The three lowest ¹D° levels of C⁴⁺, with the nucleus screened at κ = 0.05

Two electrons move in continuous space around a fixed nucleus of charge 6. In atomic units,
H = p₁²/2 + p₂²/2 − 6exp(−0.05r₁)/r₁ − 6exp(−0.05r₂)/r₂ + 1/r₁₂.
The ¹D° sector has L = 2, odd parity and symmetry in the positions of 1 and 2. It has no s orbitals, so its continuum starts at E∞, the screened 2p energy of C⁵⁺. Enclose its lowest levels E₁ ≤ E₂ ≤ E₃, relative to the binding energies Bₖ = E∞ − Eₖ, taking the bound on E₄ from a homotopy.

Bounds and the final ranges are rounded outwards (lower ends down, upper ends up), but Ritz values along the path to the nearest. Gaps, shortfalls and margins come from the printed numbers, unless stated otherwise.

The start. Dropping 1/r₁₂ leaves H(0), two electrons in −6exp(−0.05r)/r. Counting nodes in interval arithmetic gives −4.206149761 ≤ E∞ ≤ −4.206149760. Every other orbital with l ≥ 1 lies above −1.8, and twice that exceeds E∞, so below E∞ one electron stays in 2p. Screening raises a level by between 0 and 0.3:
orbital | Coulomb | screened ≥ | Coulomb + 0.3
3d | −2.00000 | −1.71273 | −1.70000
4d | −1.12500 | −0.84972 | −0.82500
5d | −0.72000 | −0.45924 | −0.42000
6d | −0.50000 | −0.25582 | −0.20000
7d | −0.36735 | −0.14131 | −0.06735
8d | −0.28125 | −0.07451 | 0.01875
9d | −0.22222 | −0.03558 | 0.07778
Adding E∞, the lowest ¹D° levels of H(0) are at least −5.9189 (2p3d), −5.0559 (2p4d), −4.6654 (2p5d), −4.4620 (2p6d), −4.3475 (2p7d), −4.2807 (2p8d) and −4.2418 (2p9d).

The homotopy. H(t) = H(0) + t/r₁₂ increases with t, so a lower bound on a level holds for all later t. Each step picks a t at which level j is still under the known bound ρ on level j + 1, and bounds level j by Temple's inequality, Eⱼ ≥ ⟨H⟩ − σ²/(ρ − ⟨H⟩), for a function of 147 terms with variance σ². It starts from H(0)'s level 7, and rounds each bound down:
t | known | ⟨H(t)⟩ | σ² | new
0.535 | E₇ ≥ −4.2418 | −4.24212 | 1.53e-7 | E₆ ≥ −4.2426
1 | E₆ ≥ −4.2426 | −4.25191 | 5.77e-7 | E₅ ≥ −4.252
1 | E₅ ≥ −4.252 | −4.32505 | 6.17e-5 | E₄ ≥ −4.3259
So the index falls from 7 to 4, and that level's Ritz value at t = 1 is −4.3259.

The lowest Ritz values along the path, in the homotopy's space of 147 terms:
t | E₁ | E₂ | E₃ | E₄ | E₅
0 | −5.9189 | −5.0559 | −4.6654 | −4.4619 | −4.3474
0.25 | −5.7808 | −4.9741 | −4.6125 | −4.4256 | −4.3216
0.5 | −5.6460 | −4.8950 | −4.5615 | −4.3908 | −4.2970
0.75 | −5.5144 | −4.8185 | −4.5125 | −4.3575 | −4.2738
1 | −5.3861 | −4.7447 | −4.4655 | −4.3259 | −4.2519

Temple and Lehmann. Take the bound on E₄ as ρ = −4.3259. No level lies between E₃ and ρ, so (H − E₃)(H + 4.3259) ≥ 0. Any ψ with ⟨H⟩ < −4.3259 and variance σ² then gives E₃ ≥ ⟨H⟩ − σ²/(−4.3259 − ⟨H⟩). Temple's bound uses the third Rayleigh–Ritz function, and Lehmann's the function that maximizes the right-hand side, among
ψ = [Aw₂P(Ω) + Aw₁P(Ω − 2)] exp(−3r₁ − 1.3r₂) + Aw₂P(Ω − 2) exp(−4.5r₁ − 4.5r₂) + (1 ↔ 2),
where wⱼ = xⱼ + iyⱼ, A = w₁z₂ − z₁w₂, and each P(n) is any polynomial of degree n in r₁, r₂, r₁₂ (absent for n < 0). The table gives the Ritz upper bound, that function's variance, the two lower bounds, and the gap from Lehmann to Ritz.
Ω | terms | Ritz | σ² | Temple | Lehmann | gap/B₃ | seconds
1 | 4 | −2.11 | 4.06 | – | – | – | 0.07
2 | 12 | −4.359 | 0.150 | −8.9 | −4.76 | 1.5 | 0.3
3 | 28 | −4.451 | 0.0339 | −4.73 | −4.495 | 0.17 | 0.5
4 | 55 | −4.4639 | 0.00600 | −4.508 | −4.4668 | 0.011 | 1
5 | 96 | −4.46539 | 8.22e-4 | −4.4713 | −4.46565 | 0.0010 | 2
6 | 154 | −4.465531 | 7.67e-5 | −4.46609 | −4.465548 | 6.6e-5 | 5
Up to Ω = 1 the Ritz value exceeds −4.3259, so no lower bound is given. Interval arithmetic certifies −4.465548 ≤ E₃ ≤ −4.465531, and the upper bound gives the scale B₃ ≈ 0.2594.

A certificate of 10 terms:
ψ = (1 + 0.15r₁₂ − 0.41r₂² − 0.098r₂r₁₂ + 0.081r₂³ + 0.014r₂²r₁₂) Aw₂ exp(−3r₁ − 1.3r₂) + (−0.13 + 0.037r₂) Aw₁ exp(−3r₁ − 1.3r₂) + (2.2r₂ + 2.2r₁) Aw₂ exp(−4.5r₁ − 4.5r₂) + (1 ↔ 2)
has ⟨H⟩ ≈ −4.4463 and σ² ≈ 0.00666. Subtracting 0.00666/0.1204 gives E₃ ≥ −4.502, which is 0.14 B₃ short of the upper bound. Refitting without each term in turn, with unrounded coefficients, multiplies the shortfall by 7.5, 1.7, 8.5, 1.7, 9.0, 1.5, 1.5, 1.3, 1.6, 1.5.

What mattered for E₃. With the space at Ω = 5 restricted in one way at a time, the unrounded bounds lie this far from the unrounded Ritz value at Ω = 6, in units of B₃:
restriction | terms | Ritz above | Lehmann below
full space | 96 | 5.4e-4 | 4.4e-4
without exp(−4.5r₁ − 4.5r₂) | 76 | 0.0012 | 0.0012
no r₁₂ in P | 41 | 0.0014 | 0.038
even powers of r₁₂ in P | 60 | 6.3e-4 | 0.011
P linear in r₁₂ | 68 | 5.5e-4 | 0.0010
P quadratic in r₁₂ | 84 | 5.4e-4 | 4.6e-4
only the factor Aw₂ | 76 | 6.3e-4 | 6.6e-4

Level 2. The lower bound on E₃, rounded down, now serves as ρ = −4.466, with
ψ = [Aw₂P(Ω) + Aw₁P(Ω − 2)] exp(−3r₁ − 1.6r₂) + Aw₂P(Ω − 2) exp(−4.5r₁ − 4.5r₂) + (1 ↔ 2).
Ω | terms | Ritz | σ² | Temple | Lehmann | gap/B₂ | seconds
1 | 4 | −4.659 | 0.0861 | −5.11 | −5.09 | 0.80 | 0.08
2 | 12 | −4.736 | 0.0214 | −4.816 | −4.758 | 0.041 | 0.3
3 | 28 | −4.74422 | 0.00213 | −4.7519 | −4.74510 | 0.0016 | 0.6
4 | 55 | −4.744666 | 1.67e-4 | −4.74527 | −4.744740 | 1.4e-4 | 1
5 | 96 | −4.7446878 | 7.32e-6 | −4.744715 | −4.7446930 | 9.7e-6 | 2
6 | 154 | −4.74468845 | 4.32e-7 | −4.7446901 | −4.74468896 | 9.5e-7 | 5
At Ω = 2, by the unrounded values, Lehmann gives up about 0.0055 in ⟨H⟩ to cut σ² from 0.0214 to 0.00698. So −4.74468896 ≤ E₂ ≤ −4.74468845, and the upper bound gives the scale B₂ ≈ 0.5385.

A certificate of 9 terms:
ψ = (1 − 0.42r₂ + 0.095r₁₂ + 0.07r₂² − 0.0036r₁r₂ − 0.038r₂r₁₂ + 0.0074r₁r₁₂ − 0.037r₂³ − 0.0013r₁r₂r₁₂) Aw₂ exp(−3r₁ − 1.6r₂) + (1 ↔ 2)
has ⟨H⟩ ≈ −4.74283 and σ² ≈ 0.00136. Subtracting 0.00136/0.27683 gives E₂ ≥ −4.7478, which is 0.0058 B₂ short of the upper bound. Refitted without each term in turn, the shortfall grows by factors of 50, 9.1, 5.0, 1.5, 1.0, 4.7, 1.1, 6.1, 1.0.

Uncertified moments of three trial functions for E₂, where a cusp is the mean logarithmic slope of ψ/A at contact:
function | Ritz, Ω = 2 | Lehmann, Ω = 2 | Ritz, Ω = 6
⟨r₁⟩ = ⟨r₂⟩ | 2.318 | 2.217 | 2.474
⟨r₁₂⟩ | 3.934 | 3.744 | 4.234
⟨1/r₁₂⟩ | 0.3085 | 0.3305 | 0.2898
cusp in r₁ (Kato's value: −3) | −3.030 | −3.001 | −3.000

Level 1. The lower bound on E₂, rounded down, now serves as ρ = −4.745, with
ψ = [Aw₂P(Ω) + Aw₁P(Ω − 2)] exp(−3r₁ − 2.2r₂) + Aw₂P(Ω − 2) exp(−4.5r₁ − 4.5r₂) + (1 ↔ 2).
Ω | terms | Ritz | σ² | Temple | Lehmann | gap/B₁ | seconds
0 | 1 | −5.30 | 0.153 | −5.58 | −5.58 | 0.24 | 0.05
1 | 4 | −5.3784 | 0.0221 | −5.414 | −5.395 | 0.014 | 0.08
2 | 12 | −5.38579 | 0.00194 | −5.3889 | −5.38650 | 6.0e-4 | 0.3
3 | 28 | −5.386081 | 1.19e-4 | −5.38627 | −5.386133 | 4.4e-5 | 0.7
4 | 55 | −5.3860914 | 6.07e-6 | −5.3861009 | −5.3860977 | 5.3e-6 | 1
5 | 96 | −5.38609165 | 7.96e-7 | −5.3860929 | −5.38609256 | 7.7e-7 | 3
So −5.38609256 ≤ E₁ ≤ −5.38609165, and the upper bound gives the scale B₁ ≈ 1.180.

A certificate of 8 terms:
ψ = (1 + 0.36r₂ + 0.14r₁₂ − 0.049r₁r₂ + 0.052r₁r₁₂ − 0.014r₁₂² + 0.053r₂³) Aw₂ exp(−3r₁ − 2.2r₂) + (−0.012r₂) Aw₁ exp(−3r₁ − 2.2r₂) + (1 ↔ 2)
has ⟨H⟩ ≈ −5.385948 and σ² ≈ 7.15e-4. Subtracting 7.15e-4/0.640948 gives E₁ ≥ −5.38707, which is 8.3e-4 B₁ short of the upper bound. Refitted without each term in turn, the shortfall grows by factors of 88, 16, 5.2, 1.7, 1.8, 1.4, 7.4, 1.1.

Where the slack in E₁ is. By quadrature, each range of the larger distance holds these shares of the Ritz function's probability and variance:
max(r₁, r₂) | probability at Ω = 4 | σ² at Ω = 2 | σ² at Ω = 4
below 0.3 | < 0.1% | 4.8% | 4.7%
0.3 to 0.9 | 2.8% | 46.1% | 27.3%
0.9 to 2 | 53.0% | 22.7% | 49.1%
2 to 6 | 44.2% | 26.2% | 17.8%
above 6 | < 0.1% | 0.2% | 1.1%

What the starting level buys:
start at t = 0 | steps in t | E₄ ≥ | margin over E₃'s upper bound, in B₃
E₄ ≥ −4.462 | none | −4.462 | 0.014
E₅ ≥ −4.3475 | 0.82 | −4.3494 | 0.45
E₆ ≥ −4.2807 | 0.665, 1 | −4.326 | 0.54
E₇ ≥ −4.2418 | 0.535, 1, 1 | −4.3259 | 0.54

What follows. One unit of energy is about 27.211 eV, and the approximate values come from the lower ends. The last 2 columns show how far each lower bound falls short of the best upper one, divided by that level's scale.
k | Bₖ | ≈ Bₖ in eV | H(0) | Lehmann
1 | 1.17994188 to 1.17994280 | 32.1 | 0.45 | 7.7e-7
2 | 0.53853868 to 0.53853920 | 14.7 | 0.58 | 9.5e-7
3 | 0.259381 to 0.259399 | 7.06 | 0.77 | 6.6e-5
The fourth ¹D° level is bound by at most 0.12.